Sturmian bounds for HeH₄⁵⁺ as a piece of the body-centred cubic lattice

Nuclei 1–5, of charges 2, 1, 1, 1, 1, are fixed at (0,0,1), (1,1,0), (2,2,1), (2,2,3) and (3,3,2), in units of 1/√3. An electron in ℝ³, at distances r₁, …, r₅ from them, has H = −½Δ − 2/r₁ − 1/r₂ − 1/r₃ − 1/r₄ − 1/r₅ in atomic units. We enclose its ground energy E.

Bounds are rounded outwards (lower ones down, upper ones up), and the ratios Mv/v up for E's lower bound and down for its upper one. Gaps and percentages of −E come from the printed bounds.

The point group is Cs, and no two sites are equivalent. The table gives the distances Rᵢⱼ, the potential of the other charges Zⱼ, and ⟨H⟩ (rounded up) in each nucleus's own 1s orbital. Distances, overlaps and matrices are shown rounded, but used unrounded.
site | to 1 | to 2 | to 3 | to 4 | to 5 | Σ Zⱼ/Rᵢⱼ | 1s energy
1 | 0 | 1 | 1.63 | 2 | 2.52 | 2.51 | −4.45
2 | 1 | 0 | 1 | 1.91 | 2 | 4.02 | −3.64
3 | 1.63 | 1 | 0 | 1.15 | 1 | 4.09 | −3.74
4 | 2 | 1.91 | 1.15 | 0 | 1 | 3.39 | −3.34
5 | 2.52 | 2 | 1 | 1 | 0 | 3.29 | −3.20
Site 1 gives E ≤ −4.45, and merging all 6 units of charge gives E ≥ −18.

In the inner product of −½Δ + k²/2, k/rᵢ = Σₙ Pᵢₙ/n, where Pᵢₙ projects on the n² Sturmians of shell n about site i (hydrogen orbitals, all with exponent k). So H ≥ −k²/2 exactly when K = Σ ZᵢPᵢₙ/n is at most k (Birman–Schwinger). Past shell N, replacing 1/n by 1/(N+1) raises K and gives a lower bound on E, while replacing it by 0 gives an upper bound. As Σₙ Pᵢₙ = 1, either leaves a finite matrix.

For N = 1, K ≤ 3 + ½Σ ZᵢPᵢ₁, and that sum's nonzero eigenvalues are those of Mᵢⱼ = S(Rᵢⱼ)Zⱼ, with the overlap S(R) = (1+kR)e^(−kR). For a positive v, the top one lies between the least and greatest (Mv)ᵢ/vᵢ (Collatz–Wielandt). At k = 4.1, S(1) = 0.085, S(1.15) = 0.050, S(1.63) = 0.0095, S(1.91) = 0.0034, S(2) = 0.0025 and the rest are under 0.0005. Here are M and a v:
M | 1 | 2 | 3 | 4 | 5 | v | Mv/v
1 | 2 | 0.085 | 0.010 | 0.003 | <0.001 | 1 | 2.097
2 | 0.169 | 1 | 0.085 | 0.003 | 0.003 | 1 | 1.260
3 | 0.019 | 0.085 | 1 | 0.050 | 0.085 | 1 | 1.239
4 | 0.005 | 0.003 | 0.050 | 1 | 0.085 | 1 | 1.144
5 | 0.001 | 0.003 | 0.085 | 0.085 | 1 | 1 | 1.173
So K ≤ 3 + 2.097/2 ≤ 4.1, and E ≥ −8.405.
For the upper bound, K ≥ Σ ZᵢPᵢ₁. At k = 2.25, S(1) = 0.343, S(1.15) = 0.268, S(1.63) = 0.119, S(1.91) = 0.071, S(2) = 0.061 and S(2.52) = 0.023. Here are M and a v:
M | 1 | 2 | 3 | 4 | 5 | v | Mv/v
1 | 2 | 0.343 | 0.119 | 0.061 | 0.023 | 5 | 2.269
2 | 0.685 | 1 | 0.343 | 0.071 | 0.061 | 3 | 2.414
3 | 0.237 | 0.343 | 1 | 0.268 | 0.343 | 2 | 2.411
4 | 0.122 | 0.071 | 0.268 | 1 | 0.343 | 1 | 2.703
5 | 0.046 | 0.061 | 0.343 | 0.343 | 1 | 1 | 2.442
So K reaches 2.269 ≥ 2.25, and E ≤ −2.53125.

More shells, with k tuned, give these bounds in interval arithmetic. Only functions invariant under Cs are needed, as the ground state is positive.
N | functions | tail 6/(N+1) | lower | upper | gap/(−E) | time
1 | 5 | 3 | −8.04 | −2.62 | 113% | 20 ms
2 | 20 | 2 | −5.81 | −3.58 | 47% | 20 ms
3 | 50 | 3/2 | −5.15 | −4.27 | 18% | 20 ms
4 | 100 | 6/5 | −4.95 | −4.57 | 7.9% | 30 ms
6 | 280 | 6/7 | −4.85 | −4.73 | 2.5% | 60 ms
8 | 600 | 2/3 | −4.825 | −4.775 | 1.0% | 0.3 s
12 | 1820 | 6/13 | −4.813 | −4.795 | 0.38% | 3.2 s
From N = 8 to 12 the gap falls like N^−2.5. The upper bound passes site 1's −4.45 by N = 4. An uncertified Ritz calculation in 260 Gaussians gives −4.806.

A cut only misprices the weight beyond it. Here, uncertified, are the N = 12 trial state's weights ⟨Pᵢₙ⟩ in percent, the Gaussians' ⟨1/rᵢ⟩ = −∂E/∂Zᵢ, and the same derivative of the N = 2 lower bound.
site | n=1 | 2 | 3 | 4 | 5 | 6 | n>6 | ⟨1/rᵢ⟩ | at N=2
1 | 54.8 | 24.5 | 13.0 | 4.9 | 1.6 | 0.5 | 0.7 | 1.56 | 2.99
2 | 30.1 | 41.0 | 18.7 | 4.6 | 2.3 | 0.9 | 2.4 | 1.23 | 1.36
3 | 18.4 | 27.2 | 26.9 | 14.2 | 4.8 | 2.7 | 5.8 | 0.969 | 1.09
4 | 4.6 | 14.3 | 26.0 | 26.6 | 13.5 | 4.8 | 10.2 | 0.660 | 1.04
5 | 3.0 | 9.8 | 18.8 | 22.8 | 19.2 | 10.0 | 16.4 | 0.564 | 1.03
So ⟨−½Δ⟩ ≈ −4.806 + 2×1.56 + 1.23 + 0.969 + 0.660 + 0.564 ≈ 1.7. Cutting only some sites from 8 shells to 2 drops the lower bound from −4.825 to −5.090 for {5} (5.5% of −E), −5.020 for {4} (4.1%), −4.933 for {3} (2.3%), −4.878 for {1} (1.1%) and −4.867 for {2} (0.88%).

Changing the charge of {1}, at N = 8:
charge | E
0.5 | [−3.4653, −3.4573]
1 | [−3.7935, −3.7842]
1.5 | [−4.200, −4.185]
2 | [−4.825, −4.775]
2.5 | [−5.84, −5.68]
3 | [−7.20, −6.91]
E is concave in it, with slope −⟨1/r₁⟩. So the chords from 2 to 1.5 and 2.5 prove 1.1 ≤ ⟨1/r₁⟩ ≤ 2.13.